Pairing of 22 active electrons in levels of a periodic 4×6 tight-binding lattice: quasi-spin bounds

The model keeps six levels at ε = 0, 1, 2, 3, 4, 5 (in model units), with room for Ω = 1, 2, 2, 6, 2, 6 time-reversed pairs. All 22 electrons are paired (seniority 0). With p_j pairs in level j, and S₊ = Σ S_j₊ creating a pair in any state,
H = 2 p₂ + 4 p₃ + 6 p₄ + 8 p₅ + 10 p₆ − G S₊S₋, G = 0.4.
Bound the lowest energy E in this sector.

Bounds are rounded outwards (lower ones down, upper ones up), and the terms that go into them to the safe side. Gaps come from the printed numbers, unless stated otherwise.

The levels are quasi-spins 1/2, 1, 1, 3, 1, 3, with S_j₊S_j₋ = p_j(Ω_j − p_j + 1). The Fermi sea p = (1, 2, 2, 6, 0, 0) gives E ≤ 48 − 0.4·(1·1 + 2·1 + 2·1 + 6·1) = 43.6. The total quasi-spin is ≤ 19/2, so its Casimir gives S₊S₋ ≤ 11·9 = 99 and E ≥ 48 − 0.4·99 = 8.4. The state φ that attains 99 fills each level to 11/19, and has energy (11/19)·124 − 39.6 ≤ 32.19.

Schur complement. The state φ draws 11 of 19 places without replacement, so its energy variance is (11·8/18)·[984/19 − (124/19)²] ≤ 44.962. Orthogonal to φ the quasi-spin is ≤ 17/2, so S₊S₋ ≤ 10·8 and H ≥ 48 − 0.4·80 = 16. With φ's energy rounded down, the lower root of (32.189 − E)(16 − E) = 44.962 gives E ≥ 13.58.

Pair vibrations (RPA). Close the lowest four levels, with eleven pairs and energy 48. Let b = S_j₋/√Ω_j above and S_j₊/√Ω_j below. Then b†b is at most the number of excitations and [b, b†] ≤ 1, so Bogoliubov's sum of squares for true bosons, if stable, still bounds H from below. Give the bosons the coupling 0.092, and bound the other 0.308 of G by the Casimir. The modes solve
1/z + 2/(z − 2) + 2/(z − 4) + 6/(z − 6) + 2/(8 − z) + 6/(10 − z) = 1/0.092.
At z = 7.13 the left side is at most 0.1403 + 0.3899 + 0.6390 + 5.3098 + 2.2989 + 2.0906 < 1/0.092, so this chemical potential is stable, and the roots below that are ≤ 0.08, 2.168, 4.175 and 7.13. Their shifts from the closed levels give the zero-point energy, so E ≥ 48 − (0.08 − 0) − (2.168 − 2) − (4.175 − 4) − (7.13 − 6) − 0.308·99 ≥ 15.95.

Two-level pieces. Write H as a sum of five pieces, each with one step of the spectrum and a share of G, so that E is at least the sum of their minima. With q pairs above level k, a piece is tridiagonal in q, for two quasi-spins that Perron–Frobenius makes maximal.
k | piece | quasi-spins | q | lowest ≥
1 | 2 q − 0.004 S₊S₋ | 1/2, 9 | 10 to 11 | 19.635
2 | 2 q − 0.048 S₊S₋ | 3/2, 8 | 8 to 11 | 12.156
3 | 2 q − 0.092 S₊S₋ | 5/2, 7 | 6 to 11 | 5.308
4 | 2 q − 0.128 S₊S₋ | 11/2, 4 | 0 to 8 | −5.408
5 | 2 q − 0.128 S₊S₋ | 13/2, 3 | 0 to 6 | −7.511
Piece 1 has diagonal (19.636, 21.648) and off-diagonal −0.004·(√88). Shifted by −19.635, its pivots are 0.00100, 0.61 > 0.
Piece 2 has diagonal (12.4, 14.352, 16.496, 18.832) and off-diagonal −0.048·(√216, √280, √198). Shifted by −12.156, its pivots are 0.244, 0.156, 0.215, 4.6 > 0.
Piece 3 has diagonal (6.572, 8.112, 10.02, 12.296, 14.94, 17.952) and off-diagonal −0.092·(√280, √448, √486, 20, √220). Shifted by −5.308, its pivots are 1.26, 0.929, 0.631, 0.465, 2.35, 12 > 0.
Summing all five, E ≥ 24.18.

Barta. No off-diagonal element of H is positive, so E is at least the least local energy Hψ/ψ of any ψ > 0. With the amplitude Π x_j^p_j on each placement of the 11 pairs, Hψ/ψ = Σ 2ε_j p_j − G[11 + (Σ p_j/x_j)(Σ (Ω_j − p_j) x_j)]. For x = 1, 0.849, 0.704, 0.583, 0.415, 0.339, the five lowest of the 285 fillings p and the highest are
(1, 2, 2, 6, 0, 0): 48 − 0.4·(11 + 16.489·2.864) ≥ 24.71
(1, 2, 2, 4, 2, 0): 52 − 0.4·(11 + 17.877·3.2) ≥ 24.71
(1, 2, 2, 5, 1, 0): 50 − 0.4·(11 + 17.183·3.032) ≥ 24.76
(0, 0, 0, 3, 2, 6): 94 − 0.4·(11 + 27.6642·5.855) ≥ 24.81
(0, 0, 2, 1, 2, 6): 90 − 0.4·(11 + 27.075·5.613) ≥ 24.81
(0, 0, 2, 6, 0, 3): 74 − 0.4·(11 + 21.983·4.545) ≥ 29.63
So E ≥ 24.71.

The projected BCS state (S₁₊ + 0.82 S₂₊ + 0.66 S₃₊ + 0.51 S₄₊ + 0.38 S₅₊ + 0.29 S₆₊)¹¹|0⟩/11! has a squared norm of about 0.0138, the t¹¹ coefficient of (1 + t) (1 + 0.6724 t)² (1 + 0.4356 t)² (1 + 0.2601 t)⁶ (1 + 0.1444 t)² (1 + 0.0841 t)⁶. It has ⟨p⟩ ≈ 0.880, 1.66, 1.51, 3.86, 0.981, 2.11 and, from unrounded values, Σ 2ε_j⟨p_j⟩ ≤ 61.45051 and ⟨S₊S₋⟩ ≥ 86.85583, so E ≤ 61.45051 − 0.4·86.85583 ≤ 26.7082. Barta's least and greatest local energies Hψ/ψ for a converged ψ > 0 (285 components, 20 ms) give 26.7003 ≤ E ≤ 26.7004, with ⟨p⟩ ≈ 0.881, 1.67, 1.51, 3.86, 0.989, 2.09. That upper bound is a gain of 16.8996 on the sea, of which this projected state misses 0.046%.

The column G = 0.4 gives the gap from each lower bound above to 26.7004, as a share of that gain. The other two use their own gains, and retuned, unrounded bounds.
method | G = 0.1 | G = 0.4 | G = 1.6 | time
Casimir | 2069% | 108% | 19% | <1 ms
Schur | 2067% | 78% | 2.3% | <1 ms
bosons | 206% | 64% | 12% | 0.2 s
two-level pieces | 245% | 15% | 0.84% | 0.1 s
Barta | 284% | 12% | 0.55% | 50 ms